Exactly solvable pieces for the mixed-spin (2, 1) Heisenberg model on the triangle-decorated honeycomb lattice, J = (1, 1/2)

Spins 2 (A sites) and 1 (B sites) sit on the infinite honeycomb lattice with an extra site joined to both ends of every bond. Its 2D cell has five sites (A1, A2, B1 to B3), and A2(−1,0) is A2 shifted by (−1,0) cells. Each cell's nine bonds form two symmetry classes:
class 1, J₁ = 1: A1–A2, A1–A2(−1,0), A1–A2(0,−1) (original bonds, making a connected net)
class 2, J₂ = 1/2: A1–B1(0,−1), A1–B2, A1–B3(−1,0), A2–B1, A2–B2, A2–B3 (making a connected net)
H = Σ J Sᵢ·Sⱼ counts each bond once, with ħ = 1. Bound the ground-state energy per site, e.

Decimal bounds are rounded outwards (lower ones down, upper ones up). Gaps and percentages come from the printed numbers.

Let cₖ be the mean of ⟨S·S⟩ over class k. The classes have 3/5 and 6/5 bonds per site, so e = (3/5)c₁ + (3/5)c₂. An operator inequality on a small piece, averaged over its symmetry copies, constrains c₁ and c₂ in any state. Minimizing e under such constraints gives a lower bound. A piece's sites are numbered as listed, and a sum of spins shares its letter with its quantum number.

Single bonds allow −6 ≤ c₁ ≤ 4 for spins 2 and 2 and −3 ≤ c₂ ≤ 2 for spins 1 and 2, so e ≥ −27/5, with the optimum c = (−6, −3).

Stars.
(a) On the six-arm star {A1, B2, B1(0,−1), B3(−1,0), A2, A2(−1,0), A2(0,−1)}, K = S₂+…+S₇ and T = S₁+K give S₁·K = (1/2)T(T+1) − (1/2)K(K+1) − 3, with minimum −20 at (K, T) = (9, 7) (next −18 at (8, 6), then −16 at (7, 5)). Its bonds 1–5, 1–6, 1–7 (class 1) and 1–2, 1–3, 1–4 (class 2) give 3c₁ + 3c₂ ≥ −20, which the last optimum's −27 violates.
By (a), e = (1/5)(3c₁ + 3c₂) ≥ −4, now at c = (−14/3, −2).

Simplices.
(b) On the triangle {B2, A1, A2}, T = S₁+S₂+S₃ gives S₁·S₂ + S₁·S₃ + S₂·S₃ = (1/2)T(T+1) − 7, with minimum −7 at T = 0 (next −6 at 1, then −4 at 2). Its bonds 2–3 (class 1) and 1–2, 1–3 (class 2) give c₁ + 2c₂ ≥ −7, which the last optimum's −26/3 violates.
The new optimum also rests on a piece of an earlier kind.
(c) On the three-arm star {A1, A2, A2(−1,0), A2(0,−1)}, K = S₂+S₃+S₄ and T = S₁+K give S₁·K = (1/2)T(T+1) − (1/2)K(K+1) − 3, with minimum −14 at (K, T) = (6, 4) (next −12 at (5, 3), then −10 at (4, 2)). Its three bonds of class 1 give 3c₁ ≥ −14, which the last optimum's −14 just meets.
By (c) and (b), e = (1/10)(3c₁) + (3/10)(c₁ + 2c₂) ≥ −7/5 − 21/10 = −7/2, now at c = (−14/3, −7/6).

Pieces with weighted inner bonds.
(d) On the 5-site piece {A1, A2(−1,0), A2(0,−1), B2, A2}, K = S₄+S₅, L = S₂+S₃+K and T = S₁+L give 3S₁·L + 2S₄·S₅ = (3/2)T(T+1) − (3/2)L(L+1) + K(K+1) − 17, with minimum −44 at (K, L, T) = (2, 6, 4) and (3, 7, 5) (next −42 at (1, 5, 3)). Its bonds 1–2, 1–3, 1–5 (class 1) and 1–4, 4–5 (class 2), counted with their weights, give 9c₁ + 5c₂ ≥ −44, which the last optimum's −287/6 violates.
(e) On the three-triangle windmill {A1, B2, A2, B1(0,−1), A2(0,−1), B3(−1,0), A2(−1,0)}, K = S₂+S₃, L = S₄+S₅, M = S₆+S₇, N = K+L+M and T = S₁+N give 3S₁·N + 2S₆·S₇ + 2S₄·S₅ + 2S₂·S₃ = (3/2)T(T+1) − (3/2)N(N+1) + M(M+1) + L(L+1) + K(K+1) − 33, with minimum −48 at (K, L, M, N, T) = (2, 2, 2, 6, 4), (2, 2, 3, 7, 5), (2, 3, 3, 8, 6) and (3, 3, 3, 9, 7) (next −46), up to swapping like groups of sites. Its bonds 1–3, 1–5, 1–7 (class 1) and 1–2, 1–4, 1–6, 2–3, 4–5, 6–7 (class 2), counted with their weights, give 9c₁ + 15c₂ ≥ −48, which the last optimum's −119/2 violates.
By (d) and (e), e = (1/25)(9c₁ + 5c₂) + (2/75)(9c₁ + 15c₂) ≥ −44/25 − 32/25 = −76/25, now at c = (−14/3, −2/5).

Trial states give upper bounds.
Point the spins in a plane, with A1 at 0°, A2 at 165°, B1 at 270°, B2 at 270°, B3 at 270° in every cell. Then c₁ = 4cos 165° and c₂ = cos 90° + cos 105°, so e ≤ −2.4735.
Put A2 down and A1, B1, B2 and B3 up in every cell. Then 3 of 3 and 3 of 6 bonds are antiparallel, so c = (−4, 0) and e ≤ −12/5 = −2.4.
On each antiparallel bond, with i up and j down, now apply exp(−2iθ SˣᵢSʸⱼ), and write s = sin θ, u = cos θ. These gates commute, and a partner of spin S shortens a site's mean spin by u^(2S). Summing 2S over a site's partners gives m = 12 (A1), 18 (A2) and 4 (B1, B2, B3). With g = uᵐ⁻¹, a gated bond's ⟨S·S⟩ is multiplied by gᵢgⱼ + s(gᵢ + gⱼ), and any other's by u^(2S) for each partner that its ends don't share:
  c₁ = −4u²⁸ − 4su¹¹ − 4su¹⁷
  c₂ = u⁸ − u²⁰ − su³ − su¹⁷
At s = 0.08, c ≈ (−4.2680, −0.1182) and e ≤ −2.6317.

Each row keeps the pieces above it, except in the last column. Gaps run from the exact fractions above to the −2.6317 of the gated state, relative to its magnitude.
pieces added | inequalities kept for these pieces (the strongest for each left side) | e ≥ | gap | e ≥ from these and single bonds
single bonds | 4 | −5.4000 | 105% | −5.4000
stars | 7 | −4.0000 | 52% | −4.0000
simplices | 1 | −3.5000 | 33% | −3.9000
pieces with weighted inner bonds | 29 | −3.0400 | 16% | −3.0400
The last column also rests on:
  for simplices, e = (3/10)c₁ + (3/10)(c₁ + 2c₂) ≥ −9/5 − 21/10 = −39/10
Of the inequalities kept in all rows together, 32 aren't printed above, as no bound in the table needs them.

So −3.0400 ≤ e ≤ −2.6317. The gated state leaves slack 4.9970 in (d) and 7.8150 in (e). Multiplied by 1/25 and 2/75, that is 49% and 51% of the gap of 0.4083. With e ≤ −2.6317, the inequalities above force −4.667 ≤ c₁ ≤ −2.965; −1.421 ≤ c₂ ≤ 0.281.

Varying J₂ alone also uses:
  c₁ + 6c₂ ≥ −12, from weights 3 (1–2, 1–3) and 1 (2–3) on the triangle {B1, A2, A1(0,1)}
  3c₁ + 6c₂ ≥ −17, from weights 1 (1–2, 1–3, 1–4, 1–5, 1–6, 1–7, 2–3, 4–5, 6–7) on the three-triangle windmill {A1, B2, A2, B1(0,−1), A2(0,−1), B3(−1,0), A2(−1,0)}
The bound is then a broken line:
J₂ | optimal c | e ≥
0 to 5/6 | (−14/3, −2/5) | −14/5 − (12/25)J₂
5/6 to 1 | (−11/3, −1) | −11/5 − (6/5)J₂
1 to 2 | (−5/2, −19/12) | −3/2 − (19/10)J₂